Octupole sum rules for the m = 0 state of planar hydrogen with flux 1/3, and the bounds that they give

In atomic units and the continuum, H = −½∇² − 1/r in the plane, with an Aharonov–Bohm flux at the origin that shifts each angular momentum m to m + 1/3 (with solutions regular there), and ψ is its nodeless state with m = 0, of energy E = −18/25. The operator W = (x + iy)³ raises its angular momentum by 3. Let w be the weights of the normalized Wψ on the levels of H, continuum included, and ω their energies above E, in units of 2|E|. From the sums t_k = Σw/ωᵏ, bound this channel's mean excitation energy I, defined by t₋₁ ln I = Σwω ln ω; and the weight C in the continuum. Bounds are rounded outwards. Widths are taken from the printed bounds; other table entries, intermediate steps and diagnostics use unrounded values.

With s = 6r/5, the reduced radial function of Wψ is g = s^(23/6) e⁻ˢ, with the moments ⟨s⁻²⟩ = 9/115, ⟨s⁻¹⟩ = 6/23, ⟨s⟩ = 13/3, ⟨s²⟩ = 377/18 and ⟨s³⟩ = 3016/27. In its channel, K = (H − E)/(2|E|) acts as K sʲg = [(j + 3)sʲ⁻¹ − ½j(j + 20/3)sʲ⁻²]g. Its lowest levels are ω₁ = ½(1 − (5/23)²) = 252/529 and ω₂ = ½(1 − (5/29)²) = 408/841, and the continuum starts at ½. Since Kg = 3g/s, t₋₁ = 18/23 and t₋₂ = 81/115.

Inverse powers stay polynomial (Dalgarno–Lewis). Matching from the top power down gives K⁻¹g = (23/72 + s/4)g, K⁻²g = (6233/25920 + 271s/1440 + s²/20)g and K⁻³g = (462691/1866240 + 20117s/103680 + 89s²/1440 + s³/120)g. So t₁ = 23/72 + 13/12 = 101/72, t₂ = ‖K⁻¹g‖²/‖g‖² = 529/5184 + 299/432 + 377/288 = 10903/5184, and likewise t₃ = 6184849/1866240, t₄ = 729181403/134369280 and t₅ ≈ 9.161577. All sums to t₁₈ take 28 ms in exact arithmetic. They are moments in u = 1/ω, which lies between 0 and 529/252. Gauss's rule with k free nodes matches 2k moments, and Radau's, with one more node fixed, matches 2k + 1. If a function's next derivative keeps one sign, so does the error of either.

For I, −ln u has positive even derivatives, so Gauss's rule for the weights wω is too low. Those of −u ln u are negative, so the rule for wω² is too high. One node each gives t₋₁/t₀ = 18/23 ≤ I ≤ t₋₂/t₋₁ = 9/10. Two nodes are the roots of 299/216 − 179u/72 + u² and of 115/108 − 161u/72 + u². They put 0.3574 at 0.8419 and 0.4252 at 1.644 in the first case, and 0.3579 at 0.6877 and 0.3465 at 1.548 in the second.
k | last sum used | lower | upper | width/I
1 | t₀ | 0.782 | 0.900 | 14%
2 | t₂ | 0.8256 | 0.8336 | 0.96%
3 | t₄ | 0.8298 | 0.8312 | 0.17%
4 | t₆ | 0.83050 | 0.83082 | 0.039%
5 | t₈ | 0.830664 | 0.830761 | 0.012%
6 | t₁₀ | 0.830712 | 0.830747 | 0.0042%
The closed-form spectrum gives I = 0.830739 to six digits (uncertified).

The continuum is u ≤ 2. Under the weights w, u has mean 101/72 and variance 10903/5184 − (101/72)² = 13/96. By Cantelli, C ≥ (43/72)²/(13/96 + (43/72)²) = 1849/2551 ≈ 0.7248. With k = 2, the rule that has a node at 2 puts the rounded weights 0.2284 at 0.8111, 0.6267 at 1.480 and 0.1448 at 2.000. Its weight below 2, without and with that node, encloses C (Chebyshev–Markov–Stieltjes). The width is that node's weight.
k | last sum used | lower | upper | width/C
1 | t₂ | 0.72 | 1.00 | 29%
2 | t₄ | 0.85 | 1.00 | 16%
3 | t₆ | 0.89 | 1.00 | 11%
4 | t₈ | 0.89 | 1.00 | 11%
5 | t₁₀ | 0.89 | 1.00 | 11%
6 | t₁₂ | 0.906 | 1.000 | 9.7%
The closed-form spectrum gives C = 0.966297 to six digits (uncertified).